Free energy of the Ising model with couplings of both signs on the triakis triangular lattice with two types of bond

The infinite triakis triangular lattice has sites A, B and C in each cell (x,y). With a bare letter meaning cell 0, the bonds of type 1 are the translates of A–B, A–B(−1,0), A–B(0,−1), B–B(1,0), B–B(0,1) and B–B(1,−1); those of type 2 are the translates of B–C, B–C(−1,0) and B–C(0,−1). Each site has a spin + or −, and δᵢⱼ is 1 for equal spins and 0 otherwise. The Boltzmann weight has a factor (3/5)^δᵢⱼ for each bond of type 1 and (8/7)^δᵢⱼ for each bond of type 2. Up to a shift of the energy's zero, that is H = −ΣJσᵢσⱼ with βJ₁ = −0.255 and βJ₂ = 0.067. Z sums these weights on a box of N sites with free boundaries. Bound p = lim (ln Z)/N, which is −βf per site.

Bounds are rounded outwards (lower ones down, upper ones up). Gaps and percentages come from the printed numbers.

The best product state found is uniform. By Gibbs–Bogoliubov, p is at least any state's entropy plus its mean log weight, here ln 2 + ln(3/5) + (1/2) ln(8/7), so p ≥ 0.2490.

Order the sites by y, then x, then letter, and write the weight as a product of one factor W per site, which depends on that site and on a few earlier ones, its shield. Summing over the last site turns its W into a number R(shield), and so on backwards, so each site multiplies Z by between min R and max R. Moving a positive factor from some sites in one W to their translates in another leaves p unchanged, and can make R more even. Each site is numbered 0, and its shield 1, 2, … is the first k of its list, but always includes those before the semicolon, with which it interacts.
A: B(−1,0), B(0,−1); B(1,−1), B(2,−1), C(−1,0), C(0,−1), B(3,−1), B(−2,0), C(1,−1), B(4,−1), B(−3,0)
B: A, C(−1,0), B(−1,0), B(1,−1), C(0,−1), B(0,−1); B(2,−1), B(3,−1), B(−2,0), C(1,−1), B(4,−1)
C: B; B(2,−1), B(1,−1), B(3,−1), B(−1,0), C(1,−1), B(4,−1), B(−2,0), C(2,−1), C(−1,0), B(5,−1)
Shield states are listed up to reversing all spins.

With nothing moved, only the sites that interact with site 0 matter.
A: W = (3/5)^(δ₀₁ + δ₀₂), so R(++) = 9/25 + 1 = 34/25, R(+−) = 2×3/5 = 6/5.
B: W = (3/5)^(δ₀₁ + δ₀₃ + δ₀₄ + δ₀₆) · (8/7)^(δ₀₂ + δ₀₅). The 32 sums run from R(+++−−−) = 2×0.41143 ≈ 0.8229 to R(+−++−+) = 0.130 + 1.306 = 1.436.
C: W = (8/7)^δ₀₁, and R = 8/7 + 1 = 15/7 always.
Hence, rounding outwards, 6/5 × 0.8228 × 15/7 ≤ e^(3p) ≤ 34/25 × 1.436 × 15/7, and 0.249 ≤ p ≤ 0.478.

At k = 1, move factors from 1,2 of A to 0,4 of B; 1,3 of B to 0,1 of A; 1,6 of B to 0,2 of A; 3,6 of B to 0,4 of B; 4,6 of B to 0,3 of B and 2,3 of B to 0,1 of C.
A: W = (3/5)^(δ₀₁ + δ₀₂) · (10/11)^(−δ₀₂ + δ₁₂) · (12/11)^δ₀₁, so R(++) = 108/275 + 10/11 = 358/275, R(+−) = 36/55 + 33/50 = 723/550.
B: W = (3/5)^(δ₀₁ + δ₀₃ + δ₀₄ + δ₀₆) · (8/7)^(δ₀₂ + δ₀₄ + δ₀₅ − δ₃₆) · (11/10)^(δ₀₄ − δ₁₆) · (11/12)^(−δ₀₃ + δ₁₃ + δ₄₆) · (18/17)^δ₂₃. The 32 sums run from R(+−+−+−) = 0.37714 + 0.43461 ≈ 0.8118 to R(++++−−) = 0.3286 + 0.6655 = 0.9941.
C: W = (8/7)^δ₀₁ · (17/18)^δ₀₁, and R = 68/63 + 1 = 131/63 always.
Hence, rounding outwards, 358/275 × 0.8117 × 131/63 ≤ e^(3p) ≤ 723/550 × 0.9942 × 131/63, and 0.262 ≤ p ≤ 0.334.

Next, arbitrary moved factors are optimized for each side separately, the lower one by a local search. The upper bound is then the Markov entropy decomposition, which replaces the entropy per site by that of a site given its shield. Gaps are relative to Δ = p − 0.2491, the gain over uniformly random states, which is 0.0474 at the midpoint of the best bounds.
k | shield states | p ≥ | p ≤ | gap/Δ | time
1 | 35 | 0.278 | 0.315 | 78% | 0.09 s
2 | 36 | 0.278 | 0.313 | 74% | 0.09 s
3 | 40 | 0.280 | 0.312 | 68% | 0.08 s
4 | 48 | 0.280 | 0.312 | 68% | 0.08 s
5 | 64 | 0.283 | 0.309 | 55% | 0.09 s
7 | 192 | 0.2921 | 0.3006 | 18% | 0.1 s
9 | 768 | 0.2934 | 0.2998 | 14% | 0.3 s
11 | 3,072 | 0.2957 | 0.2972 | 3.2% | 9 s

The Bethe approximation, 0.3159, lies 39% of Δ above the best upper bound. At k = 7, the upper bound is 0.478 with nothing moved, no better with one-site factors, 0.3015 with pairs, no better with triples and 0.3006 with four-site factors, as with all factors.

The local distribution that attains the k = 11 upper bound has, uncertified, ⟨δᵢⱼ⟩ = 0.423 on type 1 and ⟨δᵢⱼ⟩ = 0.528 on type 2, against 0.500 and 0.500 in the product state. With the weight (8/7)^(δᵢⱼ) changed to w^(δᵢⱼ), the bounds on p are these.
w | product state ≥ | k = 7 ≥ | k = 7 ≤
7/8 | 0.115 | 0.1586 | 0.1671
11/10 | 0.229 | 0.2729 | 0.2800
8/7 | 0.249 | 0.2921 | 0.3006
6/5 | 0.273 | 0.317 | 0.328
5/4 | 0.293 | 0.338 | 0.350
3/2 | 0.385 | 0.438 | 0.453